# Completing a square for each off-diagonal term: the π electrons of the molecule NCOC=S

The molecule C₂H₅NOS (SMILES NCOC=S, with its heavy atoms numbered from the left). Bond lengths in Å: C4–S 1.62. We keep 4 electrons in 3 localized RHF/6-31G orbitals, and freeze the other 44. Filled in the mean field: 1 = p(O), 2 = π(C4–S). Empty: 3 = π*(C4–S). Only the repulsion integrals that round to at least 20 millihartree in size are kept, and the mean field of the others is included in h.

H = Σ h_pq E_pq + ½ Σ (pq|rs) (E_pq E_rs − δ_qr E_ps), where E_pq = a†_p↑ a_q↑ + a†_p↓ a_q↓. It is defined by these rounded integrals, in units of 10 millihartree, with h_pq = h_qp and (pq|rs) = (qp|rs) = (rs|pq). Any others are zero.
h11 = −178, h22 = −130, h33 = −120, h12 = −8, h13 = 7, h23 = −12
(11|11) = 69, (11|22) = 24, (11|33) = 38, (22|22) = 40, (22|33) = 37, (33|33) = 46
(13|13) = 7, (23|23) = 10
(11|13) = −13, (11|23) = 8, (22|13) = 4, (22|23) = −2, (33|12) = 3, (33|13) = 3, (33|23) = 8
(12|13) = 2, (12|23) = 3

Proved bounds are rounded outwards, the gaps between them come from the printed numbers, and a number after “at most” is rounded up. Means, estimates and other approximate numbers below are rounded one at a time, so a list of them can miss its exact total in the last digit, and one that shows as zero may just be small. The bounds and gains that are used to compare choices come from unrounded coefficients, so a proof with rounded ones can differ from them. Choices that are combined are tuned again together, so their gains do not simply add.

The aim is to bound the lowest energy E with two up and two down electrons from below, by using the Cauchy–Schwarz inequality to trade every term that moves electrons for terms that only count them.

## A trial state

H is small enough to diagonalize numerically, so we use the ground state and its energy to choose a short trial state, allowing up to nine configurations and 30 determinants in all. For an upper bound, mix these configurations, where |2↑↓⟩ means a†_1↑ a†_1↓ a†_2↑ a†_3↓ acting on the vacuum, and so on:
φ1 = |220⟩
φ2 = |202⟩
φ3 = |022⟩
φ4 = |2↑↓⟩ − |2↓↑⟩
φ5 = |↑2↓⟩ − |↓2↑⟩
The determinant |220⟩ has the energy −2·178 − 2·130 + 69 + 40 + 4·24 = −411. By the Slater–Condon rules, the lower triangle of ⟨φi|H + 411|φj⟩ is
φ1: 0
φ2: 10, 68
φ3: 7, 0, 125
φ4: 0, 20, −4, 76
φ5: −2, −6, 30, 10, 100
Take ψ = 100 φ1 − 15 φ2 − 6 φ3 + 3 φ4 + 2 φ5. Then ⟨ψ|H + 411|ψ⟩ = −20212 and ⟨ψ|ψ⟩ = 10287, so E ≤ −411 − 20212/10287 ≤ −412.96.

## The terms to pay for

Write a1 = a_1↑ and b1 = a_1↓, x1 = a1†a1 and y1 = b1†b1 for their occupations, x1′ = 1 − x1, and so on. Let D be the part of H that is diagonal in these occupations. The ground state can be taken even or odd under reversing all spins. Then a term and its mirror image have the same mean, so we add their coefficients, and we average over each determinant and its mirror image. Measured from −411, D has the values
|220⟩ 0, |2↑↓⟩ 28, |↑2↓⟩ 43, |↑↓2⟩ 66, |202⟩ 68, |022⟩ 125

The amplitude of a single hop can depend on the other occupations. Wherever the hop can act, we can rewrite it by using x + x′ = 1 and the fixed numbers of electrons: the x′ add up to 1 and the y′ add up to 1. We choose the form whose pieces will be cheapest, which usually means factors that are rarely 1 in ψ:
a2†a1: −16 + 6 x3 + 6 y3 becomes −4 y1′ − 4 y2′ − 10 y3′
a3†a1: 14 − 26 y1 + 2 x2 + 8 y2 + 6 y3 becomes 30 y1′ − 4 y2′ − 2 y3′
a3†a2: −24 + 12 x1 + 16 y1 − 4 y2 + 16 y3 becomes 20 y2′

The rest of H is then Σ t (X + X†), with these terms.

| term | X | t | 2t ⟨X⟩ in ψ |
| --- | --- | --- | --- |
| 1 | a1†b3†b1a2 | 4 | 0.00 |
| 2 | a1†b3†b2a2 | 6 | 0.03 |
| 3 | a1†b3†b1a3 | 7 | 0.01 |
| 4 | a2†b3†b1a1 | 4 | 0.01 |
| 5 | a2†b3†b2a1 | 6 | 0.00 |
| 6 | a2†b3†b2a3 | 10 | 0.02 |
| 7 | a3†b3†b1a1 | 7 | −0.82 |
| 8 | a3†b3†b2a2 | 10 | −2.92 |
| 9 | y1′a2†a1 | −4 | 0.00 |
| 10 | y2′a2†a1 | −4 | 0.00 |
| 11 | y3′a2†a1 | −10 | 0.01 |
| 12 | y1′a3†a1 | 30 | −0.07 |
| 13 | y2′a3†a1 | −4 | 0.00 |
| 14 | y3′a3†a1 | −2 | −0.08 |
| 15 | y2′a3†a2 | 20 | −0.17 |

## Choosing how to factor each term

If X = ±A†B, and α and β are positive with αβ ≥ t², then
α A†A + β B†B + t (X + X†) = (αA ± tB)†(αA ± tB)/α + (β − t²/α) B†B ≥ 0.
So the term can be traded for −α A†A − β B†B, which is diagonal. In a state where these two have the means p and q, the best ratio is α/β = q/p, and the trade costs 2|t| √(pq). We want the factoring with the smallest pq, among those with at most two fermion operators in each factor. To estimate p and q, use ψ, adding 0.001 to the probability of every determinant, without normalizing again, so that none is free.

Term 2, a1†b3†b2a2:
(b3a1)†(b2a2): ⟨x1y3⟩ ≈ 0.0271 and ⟨x2y2⟩ ≈ 0.9804, which costs about 1.96
−(b2†a1)†(b3†a2): ⟨x1y2′⟩ ≈ 0.0247 and ⟨x2y3′⟩ ≈ 0.9745, which costs about 1.86
(a2†a1)†(b3†b2): ⟨x1x2′⟩ ≈ 0.0257 and ⟨y2y3′⟩ ≈ 0.9764, which costs about 1.90
(b2†b3)†(a1†a2): ⟨y2′y3⟩ ≈ 0.026 and ⟨x1′x2⟩ ≈ 0.007, which costs about 0.16
−(a2†b3)†(a1†b2): ⟨x2′y3⟩ ≈ 0.024 and ⟨x1′y2⟩ ≈ 0.006, which costs about 0.14
(a2†b2†)†(a1†b3†): ⟨x2′y2′⟩ ≈ 0.0229 and ⟨x1′y3′⟩ ≈ 0.0014, which costs about 0.07
Take (a2†b2†)†(a1†b3†).

Term 7, a3†b3†b1a1:
(b3a3)†(b1a1): ⟨x3y3⟩ ≈ 0.0294 and ⟨x1y1⟩ ≈ 0.9997, which costs about 2.40
−(b1†a3)†(b3†a1): ⟨x3y1′⟩ ≈ 0.0055 and ⟨x1y3′⟩ ≈ 0.9750, which costs about 1.03
(a1†a3)†(b3†b1): ⟨x1′x3⟩ ≈ 0.0069 and ⟨y1y3′⟩ ≈ 0.9764, which costs about 1.15
(b1†b3)†(a3†a1): ⟨y1′y3⟩ ≈ 0.0069 and ⟨x1x3′⟩ ≈ 0.9764, which costs about 1.15
−(a1†b3)†(a3†b1): ⟨x1′y3⟩ ≈ 0.0055 and ⟨x3′y1⟩ ≈ 0.9750, which costs about 1.03
(a1†b1†)†(a3†b3†): ⟨x1′y1′⟩ ≈ 0.0045 and ⟨x3′y3′⟩ ≈ 0.9731, which costs about 0.93
Take (a1†b1†)†(a3†b3†).

Term 8, a3†b3†b2a2:
(b3a3)†(b2a2): ⟨x3y3⟩ ≈ 0.02937 and ⟨x2y2⟩ ≈ 0.98038, which costs about 3.39
−(b2†a3)†(b3†a2): ⟨x3y2′⟩ ≈ 0.0239 and ⟨x2y3′⟩ ≈ 0.9745, which costs about 3.05
(a2†a3)†(b3†b2): ⟨x2′x3⟩ ≈ 0.0257 and ⟨y2y3′⟩ ≈ 0.9764, which costs about 3.17
(b2†b3)†(a3†a2): ⟨y2′y3⟩ ≈ 0.0257 and ⟨x2x3′⟩ ≈ 0.9764, which costs about 3.17
−(a2†b3)†(a3†b2): ⟨x2′y3⟩ ≈ 0.0239 and ⟨x3′y2⟩ ≈ 0.9745, which costs about 3.05
(a2†b2†)†(a3†b3†): ⟨x2′y2′⟩ ≈ 0.02287 and ⟨x3′y3′⟩ ≈ 0.97310, which costs about 2.98
Take (a2†b2†)†(a3†b3†).

Term 11, y3′a2†a1:
(b3†a2)†(b3†a1): ⟨x2y3′⟩ ≈ 0.974 and ⟨x1y3′⟩ ≈ 0.975, which costs about 19.49
−(a1†b3†)†(a2†b3†): ⟨x1′y3′⟩ ≈ 0.001 and ⟨x2′y3′⟩ ≈ 0.002, which costs about 0.03
(y3′)†(a2†a1): ⟨y3′⟩ ≈ 0.9764 and ⟨x1x2′⟩ ≈ 0.0257, which costs about 3.17
(a1†a2)†(y3′): ⟨x1′x2⟩ ≈ 0.0069 and ⟨y3′⟩ ≈ 0.9764, which costs about 1.64
Take −(a1†b3†)†(a2†b3†).

Term 15, y2′a3†a2:
(b2†a3)†(b2†a2): ⟨x3y2′⟩ ≈ 0.0239 and ⟨x2y2′⟩ ≈ 0.0029, which costs about 0.33
−(a2†b2†)†(a3†b2†): ⟨x2′y2′⟩ ≈ 0.0229 and ⟨x3′y2′⟩ ≈ 0.0019, which costs about 0.26
(y2′)†(a3†a2): ⟨y2′⟩ ≈ 0.0257 and ⟨x2x3′⟩ ≈ 0.9764, which costs about 6.34
(a2†a3)†(y2′): ⟨x2′x3⟩ ≈ 0.0257 and ⟨y2′⟩ ≈ 0.0257, which costs about 1.03
Take −(a2†b2†)†(a3†b2†).

## Balancing the squares

Factor the other terms by the same rule. The bound will be the lowest value of what is left of D, so no determinant may be lowered too far. Each proof is tuned with a small margin for rounding and a slight preference for small α and β, which can lower its bound a little. With the ratios that suit ψ, |↑2↓⟩ would be left at about −37.2. Shifting the ratios numerically, to make the lowest value as high as possible, gives these.

| term | t | X | α A†A | β B†B | slack in ψ |
| --- | --- | --- | --- | --- | --- |
| 1 | 4 | (a2†b1†)†(a1†b3†) | 18.2 x2′y1′ | 0.88 x1′y3′ | 0.00 |
| 2 | 6 | (a2†b2†)†(a1†b3†) | 2.88 x2′y2′ | 12.5 x1′y3′ | 0.10 |
| 3 | 7 | (a3†b1†)†(a1†b3†) | 7 x3′y1′ | 7 x1′y3′ | 0.01 |
| 4 | 4 | (a1†b1†)†(a2†b3†) | 6.21 x1′y1′ | 2.58 x2′y3′ | 0.04 |
| 5 | 6 | (a1†b2†)†(a2†b3†) | 38.3 x1′y2′ | 0.94 x2′y3′ | 0.00 |
| 6 | 10 | (a3†b2†)†(a2†b3†) | 10 x3′y2′ | 10 x2′y3′ | 0.03 |
| 7 | 7 | (a1†b1†)†(a3†b3†) | 86 x1′y1′ | 0.57 x3′y3′ | 0.04 |
| 8 | 10 | (a2†b2†)†(a3†b3†) | 53.6 x2′y2′ | 1.87 x3′y3′ | 0.07 |
| 9 | −4 | −(a1†b1†)†(a2†b1†) | 0.98 x1′y1′ | 16.4 x2′y1′ | 0.00 |
| 10 | −4 | −(a1†b2†)†(a2†b2†) | 38 x1′y2′ | 0.43 x2′y2′ | 0.01 |
| 11 | −10 | −(a1†b3†)†(a2†b3†) | 14 x1′y3′ | 7.15 x2′y3′ | 0.02 |
| 12 | 30 | −(a1†b1†)†(a3†b1†) | 33.2 x1′y1′ | 27.11 x3′y1′ | 0.06 |
| 13 | −4 | −(a1†b2†)†(a3†b2†) | 25 x1′y2′ | 0.64 x3′y2′ | 0.00 |
| 14 | −2 | −(a1†b3†)†(a3†b3†) | 22 x1′y3′ | 0.19 x3′y3′ | 0.12 |
| 15 | 20 | −(a2†b2†)†(a3†b2†) | 13.47 x2′y2′ | 29.7 x3′y2′ | 0.15 |

What is left of D is
|220⟩ −2.63, |2↑↓⟩ −2.505, |↑2↓⟩ −2.245, |↑↓2⟩ −1.95, |202⟩ −2.38, |022⟩ −1.39
Its lowest value gives E ≥ −411 − 2.63 = −413.63. That is at most 0.67 below the upper bound. The slacks in the table account for 0.65, and determinants that are left above the lowest for 0.01. Rounding accounts for the remaining 0.01.

## Looking for better squares

No ratios can do much better with these squares, because they can't rule out a mixture of determinants with about these probabilities, each including its mirror image, in which the terms lower the energy by as much as the squares allow:
|220⟩ 0.919, |2↑↓⟩ 0.028, |↑2↓⟩ 0.014, |↑↓2⟩ 0.00069, |202⟩ 0.032, |022⟩ 0.0059
These are rounded, and any under 0.000001 are left out, so they may not add up to exactly 1.

A new square can help only if it rules that mixture out.
- Another factoring can help only if its pq is smaller for the mixture.
- Putting 1 = a†a + aa† between A† and B, for any spin orbital, gives factors with one more fermion operator, which lower fewer determinants.
- A square of two products lets its term lower the energy, whatever its sign in ψ. If the term doesn't really lower the energy, add a third product that cancels the other two on ψ. Its cross terms change other terms' coefficients.

For each term, we scan all the other factorings, and all the ways to insert 1 just once in its present factoring, to find which cost least for the mixture. We also scan the terms' factors for a third product that cancels well. The candidates are the most promising few of each kind, judged by their costs and by the terms' signs in ψ.

With the best unrounded ratios, the squares so far give about −413.59. Here are the candidates that the scan picks, with costs from the unrounded probabilities, and each with the rise from that when all the ratios are balanced again (computed, not proved).
1. Square a2†b2† + a1†b3† + 0.17 a3†b3† for term 2. That term's full cost for the mixture is 0.18, and it contributes 0.03 in ψ. Rise: 0.26.
2. Square a3†b2† + a2†b3† − a1†b1† for term 6. That term's full cost for the mixture is 0.28, and it contributes 0.02 in ψ. Rise: 0.00.
3. Square a1†b3† + a2†b3† − 0.83 a1†b1† for term 11. That term's full cost for the mixture is 0.20, and it contributes 0.01 in ψ. Rise: 0.00.
4. Factor some of term 12 as (b1†a3)†(b1†a1). Its cost for the mixture goes from 0.39 to 0.41. Rise: 0.00.
5. Factor some of term 15 as (b2†a3)†(b2†a2). Its cost for the mixture goes from 0.85 to 0.86. Rise: 0.00.
We add them in turn, largest rise first, and keep up to four that each gain more than 0.03 plus 6% of the gap to the upper bound, both alone and on top of those already kept. If together they close less than 15% of that gap, we keep none.
Take candidate 1, for a bound of about −413.33.

We scan again, and try five candidates, but none adds enough to keep. The best would raise the bound by about 0.05 (computed, not proved).

## The improved proof

With |A|² = A†A, subtract
6|a2†b2† + a1†b3† + 0.17 a3†b3†|², which takes 6 x2′y2′ + 6 x1′y3′ + 0.1734 x3′y3′ from D
That leaves t = 0 for term 2, t = 8.98 for term 8 and t = −0.98 for term 14.

| term | t | X | α A†A | β B†B | slack in ψ |
| --- | --- | --- | --- | --- | --- |
| 1 | 4 | (a2†b1†)†(a1†b3†) | 14.2 x2′y1′ | 1.13 x1′y3′ | 0.00 |
| 3 | 7 | (a3†b1†)†(a1†b3†) | 7 x3′y1′ | 7 x1′y3′ | 0.01 |
| 4 | 4 | (a1†b1†)†(a2†b3†) | 6.17 x1′y1′ | 2.6 x2′y3′ | 0.04 |
| 5 | 6 | (a1†b2†)†(a2†b3†) | 39 x1′y2′ | 0.93 x2′y3′ | 0.00 |
| 6 | 10 | (a3†b2†)†(a2†b3†) | 10 x3′y2′ | 10 x2′y3′ | 0.03 |
| 7 | 7 | (a1†b1†)†(a3†b3†) | 94 x1′y1′ | 0.53 x3′y3′ | 0.03 |
| 8 | 8.98 | (a2†b2†)†(a3†b3†) | 50.7 x2′y2′ | 1.6 x3′y3′ | 0.05 |
| 9 | −4 | −(a1†b1†)†(a2†b1†) | 0.96 x1′y1′ | 16.8 x2′y1′ | 0.00 |
| 10 | −4 | −(a1†b2†)†(a2†b2†) | 40 x1′y2′ | 0.4 x2′y2′ | 0.01 |
| 11 | −10 | −(a1†b3†)†(a2†b3†) | 18.2 x1′y3′ | 5.5 x2′y3′ | 0.02 |
| 12 | 30 | −(a1†b1†)†(a3†b1†) | 25.43 x1′y1′ | 35.4 x3′y1′ | 0.03 |
| 13 | −4 | −(a1†b2†)†(a3†b2†) | 26 x1′y2′ | 0.62 x3′y2′ | 0.00 |
| 14 | −0.98 | −(a1†b3†)†(a3†b3†) | 15 x1′y3′ | 0.07 x3′y3′ | 0.04 |
| 15 | 20 | −(a2†b2†)†(a3†b2†) | 12.95 x2′y2′ | 30.9 x3′y2′ | 0.14 |

What is left of D is
|220⟩ −2.3734, |2↑↓⟩ −2.275, |↑2↓⟩ −1.865, |↑↓2⟩ −2, |202⟩ −2.05, |022⟩ −1.56
Its lowest value gives E ≥ −411 − 2.3734 = −413.3734. That is at most 0.42 below the upper bound. The slacks in the table account for 0.40, the squares of three products for 0.00, and determinants that are left above the lowest for 0.01. Rounding accounts for the remaining 0.01.

## Result

So, rounding outwards, −413.38 ≤ E ≤ −412.96 is proved for this Hamiltonian. The window is 0.42 wide (about 4.2 millihartree), against the 1.96 by which the upper bound lies below the lowest determinant. Diagonalizing in floating point gives E ≈ −412.98, which isn't part of the proof.

# The same method for 4 electrons in 4 orbitals of the penta-2,4-dieniminium ion with its C4–C5–N–H13 dihedral at 80°

The penta-2,4-dieniminium ion (C₅H₈N⁺, SMILES C=C/C=C/C=[NH2+], with its heavy atoms numbered from the left), turned about its C5–N bond so that the dihedral C4–C5–N–H13 is 80° (from 0°). Bond lengths in Å: C3–C4 1.37; C4–C5 1.40. We keep 4 electrons in 4 atom-centred combinations of RHF/6-31G orbitals, and freeze the other 40. They are 1 = p(C3), 2 = p(C4), 3 = p(C5), 4 = p(N). Only the repulsion integrals that round to at least 10 millihartree in size are kept, and the mean field of the others is included in h.

H = Σ h_pq E_pq + ½ Σ (pq|rs) (E_pq E_rs − δ_qr E_ps), where E_pq = a†_p↑ a_q↑ + a†_p↓ a_q↓. It is defined by these rounded integrals, in units of 5 millihartree, with h_pq = h_qp and (pq|rs) = (qp|rs) = (rs|pq). Any others are zero.
h11 = −191, h22 = −263, h33 = −285, h44 = −337, h12 = −30, h13 = −2, h23 = −23, h24 = 1, h34 = −7
(11|11) = 115, (11|22) = 62, (11|33) = 40, (11|44) = 28, (22|22) = 122, (22|33) = 64, (22|44) = 43, (33|33) = 121, (33|44) = 68, (44|44) = 129
(11|12) = −2, (22|23) = −2, (33|13) = 2, (33|23) = −3, (44|23) = −2

The aim is to bound the lowest energy E with two up and two down electrons from below, by using the Cauchy–Schwarz inequality to trade every term that moves electrons for terms that only count them.

## A trial state

H is small enough to diagonalize numerically, so we use the ground state and its energy to choose a short trial state, allowing up to nine configurations and 30 determinants in all. For an upper bound, mix these configurations, where |0↑↓2⟩ means a†_2↑ a†_3↓ a†_4↑ a†_4↓ acting on the vacuum, and so on:
φ1 = |0↑↓2⟩ − |0↓↑2⟩
φ2 = |0202⟩
φ3 = |↑↓02⟩ − |↓↑02⟩
φ4 = |↑0↓2⟩ − |↓0↑2⟩
φ5 = |0022⟩
φ6 = |2002⟩
φ7 = |↑↓↑↓⟩ − |↑↓↓↑⟩ − |↓↑↑↓⟩ + |↓↑↓↑⟩
φ8 = |02↑↓⟩ − |02↓↑⟩
φ9 = |0↑2↓⟩ − |0↓2↑⟩
The determinant |0↑↓2⟩ has the energy −263 − 285 − 2·337 + 129 + 64 + 2·43 + 2·68 = −807. By the Slater–Condon rules, the lower triangle of ⟨φi|H + 807|φj⟩ is
φ1: 0
φ2: −58, 30
φ3: −4, −60, 24
φ4: −60, 0, −54, 36
φ5: −60, 0, 0, 0, 85
φ6: 0, 0, −64, −4, 0, 107
φ7: 0, 0, −28, −2, 0, 0, 144
φ8: −2, −14, 0, 0, 0, 0, −120, 126
φ9: 14, 0, 0, 0, 2, 0, 0, 60, 130
Take ψ = 44 φ1 + 50 φ2 + 36 φ3 + 28 φ4 + 17 φ5 + 14 φ6 + 4 φ7 + 6 φ8 − 4 φ9. Then ⟨ψ|H + 807|ψ⟩ = −741007 and ⟨ψ|ψ⟩ = 11185, so E ≤ −807 − 741007/11185 ≤ −873.25.

## The terms to pay for

The ground state can be taken even or odd under reversing all spins. Then a term and its mirror image have the same mean, so we add their coefficients, and we average over each determinant and its mirror image. Measured from −807, D has the values
|0↑↓2⟩ 0, |↑↓02⟩ 12, |↑0↓2⟩ 18, |0202⟩ 30, |↑↓↓↑⟩ 36, |↑↓↑↓⟩ 36, |↑↑↓↓⟩ 36, |02↑↓⟩ 63, |0↑2↓⟩ 65, |↑02↓⟩ 74, |0022⟩ 85, |2002⟩ 107, |↑20↓⟩ 113, |20↑↓⟩ 122, |2↑0↓⟩ 163, |↑↓20⟩ 174, |0220⟩ 210, |↑2↓0⟩ 219, |2020⟩ 251, |2↑↓0⟩ 260, |2200⟩ 384

The amplitude of a single hop can depend on the other occupations. Wherever the hop can act, we can rewrite it by using x + x′ = 1 and the fixed numbers of electrons: the x add up to 2 and the y add up to 2. We choose the form whose pieces will be cheapest, which usually means factors that are rarely 1 in ψ:
a2†a1: −60 − 4 y1 becomes −4 y1 − 60 x3′ − 60 x3
a3†a1: −4 + 4 y3 becomes −4 y3′
a3†a2: −46 − 4 y2 − 6 y3 − 4 x4 − 4 y4 becomes −4 x1′ − 4 y2 − 46 y3′ − 52 y3 − 4 y4
a4†a2: 2 becomes 2 x1′ + 2 x1
a4†a3: −14 becomes −14 x1′ − 14 x1

The rest of H is then Σ t (X + X†), with these terms.

| term | X | t | 2t ⟨X⟩ in ψ |
| --- | --- | --- | --- |
| 1 | y1a2†a1 | −4 | −0.36 |
| 2 | x3a2†a1 | −60 | −0.26 |
| 3 | x3′a2†a1 | −60 | −38.19 |
| 4 | y3′a3†a1 | −4 | −1.41 |
| 5 | x1′a3†a2 | −4 | −2.85 |
| 6 | y2a3†a2 | −4 | −1.59 |
| 7 | y3a3†a2 | −52 | −7.18 |
| 8 | y3′a3†a2 | −46 | −26.39 |
| 9 | y4a3†a2 | −4 | −2.83 |
| 10 | x1a4†a2 | 2 | 0.00 |
| 11 | x1′a4†a2 | 2 | −0.16 |
| 12 | x1a4†a3 | −14 | −0.36 |
| 13 | x1′a4†a3 | −14 | −1.55 |

## Choosing how to factor each term

Term 2, x3a2†a1:
(a3a2)†(a3a1): ⟨x2x3⟩ ≈ 0.0121 and ⟨x1x3⟩ ≈ 0.0074, which costs about 1.14
−(a1†a3)†(a2†a3): ⟨x1′x3⟩ ≈ 0.2885 and ⟨x2′x3⟩ ≈ 0.2839, which costs about 34.34
(x3)†(a2†a1): ⟨x3⟩ ≈ 0.29596 and ⟨x1x2′⟩ ≈ 0.21835, which costs about 30.51
(a1†a2)†(x3): ⟨x1′x2⟩ ≈ 0.5352 and ⟨x3⟩ ≈ 0.2960, which costs about 47.76
Take (a3a2)†(a3a1).

Term 3, x3′a2†a1:
(a3†a2)†(a3†a1): ⟨x2x3′⟩ ≈ 0.5291 and ⟨x1x3′⟩ ≈ 0.2169, which costs about 40.65
−(a1†a3†)†(a2†a3†): ⟨x1′x3′⟩ ≈ 0.523 and ⟨x2′x3′⟩ ≈ 0.211, which costs about 39.86
(x3′)†(a2†a1): ⟨x3′⟩ ≈ 0.74004 and ⟨x1x2′⟩ ≈ 0.21835, which costs about 48.24
(a1†a2)†(x3′): ⟨x1′x2⟩ ≈ 0.5352 and ⟨x3′⟩ ≈ 0.7400, which costs about 75.52
Take −(a1†a3†)†(a2†a3†).

Term 8, y3′a3†a2:
(b3†a3)†(b3†a2): ⟨x3y3′⟩ ≈ 0.2583 and ⟨x2y3′⟩ ≈ 0.3530, which costs about 27.78
−(a2†b3†)†(a3†b3†): ⟨x2′y3′⟩ ≈ 0.387 and ⟨x3′y3′⟩ ≈ 0.482, which costs about 39.73
(y3′)†(a3†a2): ⟨y3′⟩ ≈ 0.7400 and ⟨x2x3′⟩ ≈ 0.5291, which costs about 57.57
(a2†a3)†(y3′): ⟨x2′x3⟩ ≈ 0.2839 and ⟨y3′⟩ ≈ 0.7400, which costs about 42.17
Take (b3†a3)†(b3†a2).

## Balancing the squares

Factor the other terms by the same rule. With the ratios that suit ψ, |0↑2↓⟩ would be left at about −146.6. Shifting the ratios numerically, to make the lowest value as high as possible, gives these.

| term | t | X | α A†A | β B†B | slack in ψ |
| --- | --- | --- | --- | --- | --- |
| 1 | −4 | (b1a2)†(b1a1) | 0.18 x2y1 | 94 x1y1 | 1.31 |
| 2 | −60 | (a3a2)†(a3a1) | 48.13 x2x3 | 74.8 x1x3 | 0.14 |
| 3 | −60 | −(a1†a3†)†(a2†a3†) | 51.43 x1′x3′ | 70 x2′x3′ | 2.75 |
| 4 | −4 | (b3†a3)†(b3†a1) | 2.8 x3y3′ | 5.73 x1y3′ | 0.06 |
| 5 | −4 | −(a1†a2†)†(a1†a3†) | 13 x1′x2′ | 1.24 x1′x3′ | 1.31 |
| 6 | −4 | (b2a3)†(b2a2) | 3.51 x3y2 | 4.56 x2y2 | 0.09 |
| 7 | −52 | (b3a3)†(b3a2) | 91.1 x3y3 | 29.69 x2y3 | 0.76 |
| 8 | −46 | (b3†a3)†(b3†a2) | 46.6 x3y3′ | 45.41 x2y3′ | 0.85 |
| 9 | −4 | (b4a3)†(b4a2) | 4.04 x3y4 | 3.97 x2y4 | 0.35 |
| 10 | 2 | (a4a1)†(a2a1) | 0.05 x1x4 | 97 x1x2 | 0.01 |
| 11 | 2 | −(a1†a2†)†(a1†a4†) | 5.6 x1′x2′ | 0.72 x1′x4′ | 1.36 |
| 12 | −14 | (a4a1)†(a3a1) | 11.4 x1x4 | 17.2 x1x3 | 2.00 |
| 13 | −14 | −(a1†a3†)†(a1†a4†) | 12.18 x1′x3′ | 16.1 x1′x4′ | 4.84 |

What is left of D is
|0↑↓2⟩ −87.03, |↑↓02⟩ −88.795, |↑0↓2⟩ −58.745, |0202⟩ −88.79, |↑↓↓↑⟩ −88.7, |↑↓↑↓⟩ −88.7, |↑↑↓↓⟩ −65.085, |02↑↓⟩ −74.47, |0↑2↓⟩ −88.48, |↑02↓⟩ −74.42, |0022⟩ −28.74, |2002⟩ −74.18, |↑20↓⟩ −22.835, |20↑↓⟩ −88.31, |2↑0↓⟩ −50.735, |↑↓20⟩ −12.265, |0220⟩ 16.19, |↑2↓0⟩ 69.37, |2020⟩ −26.1, |2↑↓0⟩ 27.245, |2200⟩ 137.12
Its lowest value gives E ≥ −807 − 88.795 = −895.795. That is at most 22.55 below the upper bound. The slacks in the table account for 15.83, and determinants that are left above the lowest for 6.73. Rounding accounts for the remaining −0.01.

## Looking for better squares

No ratios can do much better with these squares, because they can't rule out a mixture of determinants with about these probabilities, each including its mirror image, in which the terms lower the energy by as much as the squares allow:
|↑↓02⟩ 0.050, |0202⟩ 0.144, |↑↓↓↑⟩ 0.429, |↑↓↑↓⟩ 0.315, |↑↑↓↓⟩ 0.000092, |0↑2↓⟩ 0.061, |20↑↓⟩ 0.00071
These are rounded, and any under 0.000001 are left out, so they may not add up to exactly 1.

With the best unrounded ratios, the squares so far give about −895.68. Here are the candidates that the scan picks, with costs from the unrounded probabilities, and each with the rise from that when all the ratios are balanced again (computed, not proved).
1. Insert y2 + y2′ in term 2, for (b2a3a2)†(b2a3a1) + (b2†a3a2)†(b2†a3a1). Its cost for the mixture goes from 23.62 to 1.12. Rise: 4.48.
2. Insert y1 + y1′ in term 3, for −(a1†a3†b1)†(a2†a3†b1) − (a1†a3†b1†)†(a2†a3†b1†). Its cost for the mixture goes from 33.57 to 23.25. Rise: 3.70.
3. Square a1†a2† + a1†a3† + 2.6 a1†a4† for term 5. That term's full cost for the mixture is 0.80, and it contributes −2.85 in ψ. Rise: 0.00.
4. Factor some of term 8 as −(a2†b3†)†(a3†b3†). Its cost for the mixture goes from 34.78 to 17.30. Rise: 0.73.
5. Insert x2 + x2′ in term 8, for −(a2†b3†a3)†(x2b3†). Its cost for the mixture goes from 34.78 to 22.64. Rise: 5.83.
6. Factor some of term 9 as −(a2†b4)†(a3†b4). Its cost for the mixture goes from 3.27 to 1.50. Rise: 0.98.
7. Square a1†a2† − a1†a4† + 0.58 a1†a3† for term 11. That term's full cost for the mixture is 0.35, and it contributes −0.16 in ψ. Rise: 0.00.
8. Square a1†a3† + a1†a4† + 1.2 a1†a2† for term 13. That term's full cost for the mixture is 7.92, and it contributes −1.55 in ψ. Rise: 0.00.
Take candidates 1, 2 and 5, for a bound of about −883.23.

What can't be ruled out now is a mixture of determinants with about these probabilities, each including its mirror image, in which the terms lower the energy by as much as the squares allow:
|0↑↓2⟩ 0.462, |↑↓02⟩ 0.250, |0202⟩ 0.085, |↑↓↓↑⟩ 0.064, |↑↑↓↓⟩ 0.000085, |0↑2↓⟩ 0.070, |↑02↓⟩ 0.050, |2002⟩ 0.017
These are rounded, and any under 0.000001 are left out, so they may not add up to exactly 1.

With the best unrounded ratios, the squares so far give about −883.23. Here are the candidates that the scan picks, with costs from the unrounded probabilities, and each with the rise from that when all the ratios are balanced again (computed, not proved).
1. Factor some of term 2 as (a3a2)†(a3a1). Its cost for the mixture goes from 4.94 to 4.94. Rise: 0.00.
2. Insert y2 + y2′ in term 5, for −(a1†a2†b2)†(a1†a3†b2) − (a1†a2†b2†)†(a1†a3†b2†). Its cost for the mixture goes from 2.87 to 1.96. Rise: 0.79.
3. Square a1†a2† + a1†a3† + 2.6 a1†a4† for term 5. That term's full cost for the mixture is 2.87, and it contributes −2.85 in ψ. Rise: 0.00.
4. Factor some of term 7 as −(a2†b3)†(a3†b3). Its cost for the mixture goes from 18.65 to 18.31. Rise: 0.00.
5. Insert y4 + y4′ in term 7, for (b4b3a3)†(b4b3a2) + (b4†b3a3)†(b4†b3a2). Its cost for the mixture goes from 18.65 to 13.19. Rise: 1.63.
6. Square a1†a2† − a1†a4† + 0.58 a1†a3† for term 11. That term's full cost for the mixture is 0.56, and it contributes −0.16 in ψ. Rise: 0.00.
7. Insert y2 + y2′ in term 12, for (b2a4a1)†(b2a3a1) + (b2†a4a1)†(b2†a3a1). Its cost for the mixture goes from 1.86 to 0.59. Rise: 0.43.
8. Square a1†a3† + a1†a4† + 1.2 a1†a2† for term 13. That term's full cost for the mixture is 4.83, and it contributes −1.55 in ψ. Rise: 0.00.
Take candidates 2 and 5, for a bound of about −880.90.

We allow only two rounds, so we stop here.

## The improved proof

| term | t | X | α A†A | β B†B | slack in ψ |
| --- | --- | --- | --- | --- | --- |
| 1 | −4 | (b1a2)†(b1a1) | 1.46 x2y1 | 11 x1y1 | 0.01 |
| 2 | −60 | (b2a3a2)†(b2a3a1) | 71.5 x2x3y2 | 50.35 x1x3y2 | 0.04 |
| 2 | −60 | (b2†a3a2)†(b2†a3a1) | 39.61 x2x3y2′ | 90.9 x1x3y2′ | 0.11 |
| 3 | −60 | −(a1†a3†b1)†(a2†a3†b1) | 23.23 x1′x3′y1 | 155 x2′x3′y1 | 0.03 |
| 3 | −60 | −(a1†a3†b1†)†(a2†a3†b1†) | 43.43 x1′x3′y1′ | 82.9 x2′x3′y1′ | 0.11 |
| 4 | −4 | (b3†a3)†(b3†a1) | 3.28 x3y3′ | 4.88 x1y3′ | 0.06 |
| 5 | −4 | −(a1†a2†b2)†(a1†a3†b2) | 3.11 x1′x2′y2 | 5.16 x1′x3′y2 | 0.12 |
| 5 | −4 | −(a1†a2†b2†)†(a1†a3†b2†) | 14 x1′x2′y2′ | 1.15 x1′x3′y2′ | 0.42 |
| 6 | −4 | (b2a3)†(b2a2) | 2.98 x3y2 | 5.37 x2y2 | 0.18 |
| 7 | −52 | (b4b3a3)†(b4b3a2) | 102 x3y3y4 | 26.51 x2y3y4 | 0.45 |
| 7 | −52 | (b4†b3a3)†(b4†b3a2) | 58.4 x3y3y4′ | 46.31 x2y3y4′ | 0.08 |
| 8 | −46 | −(a2†b3†a3)†(x2b3†) | 52.1 x2′x3y3′ | 40.62 x2y3′ | 0.33 |
| 9 | −4 | (b4a3)†(b4a2) | 4.83 x3y4 | 3.32 x2y4 | 0.23 |
| 10 | 2 | (a4a1)†(a2a1) | 0.05 x1x4 | 83 x1x2 | 0.01 |
| 11 | 2 | −(a1†a2†)†(a1†a4†) | 1.25 x1′x2′ | 3.2 x1′x4′ | 0.20 |
| 12 | −14 | (a4a1)†(a3a1) | 8.45 x1x4 | 23.2 x1x3 | 1.40 |
| 13 | −14 | −(a1†a3†)†(a1†a4†) | 6.11 x1′x3′ | 32.1 x1′x4′ | 1.80 |

What is left of D is
|0↑↓2⟩ −74.035, |↑↓02⟩ −74.085, |↑0↓2⟩ −65.43, |0202⟩ −74.01, |↑↓↓↑⟩ −73.91, |↑↓↑↓⟩ −73.94, |↑↑↓↓⟩ −51.775, |02↑↓⟩ −73.79, |0↑2↓⟩ −73.655, |↑02↓⟩ −73.29, |0022⟩ −37.08, |2002⟩ −72.38, |↑20↓⟩ 3.43, |20↑↓⟩ −60.345, |2↑0↓⟩ 1.17, |↑↓20⟩ 15.995, |0220⟩ −9.86, |↑2↓0⟩ 71.405, |2020⟩ 67.5, |2↑↓0⟩ 115.22, |2200⟩ 237.67
Its lowest value gives E ≥ −807 − 74.085 = −881.085. That is at most 7.84 below the upper bound. The slacks in the table account for 5.58, and determinants that are left above the lowest for 2.24. Rounding accounts for the remaining 0.02.

## Result

So, rounding outwards, −881.09 ≤ E ≤ −873.25 is proved for this Hamiltonian. The window is 7.84 wide (about 39 millihartree), against the 66.25 by which the upper bound lies below the lowest determinant. Diagonalizing in floating point gives E ≈ −873.76, which isn't part of the proof.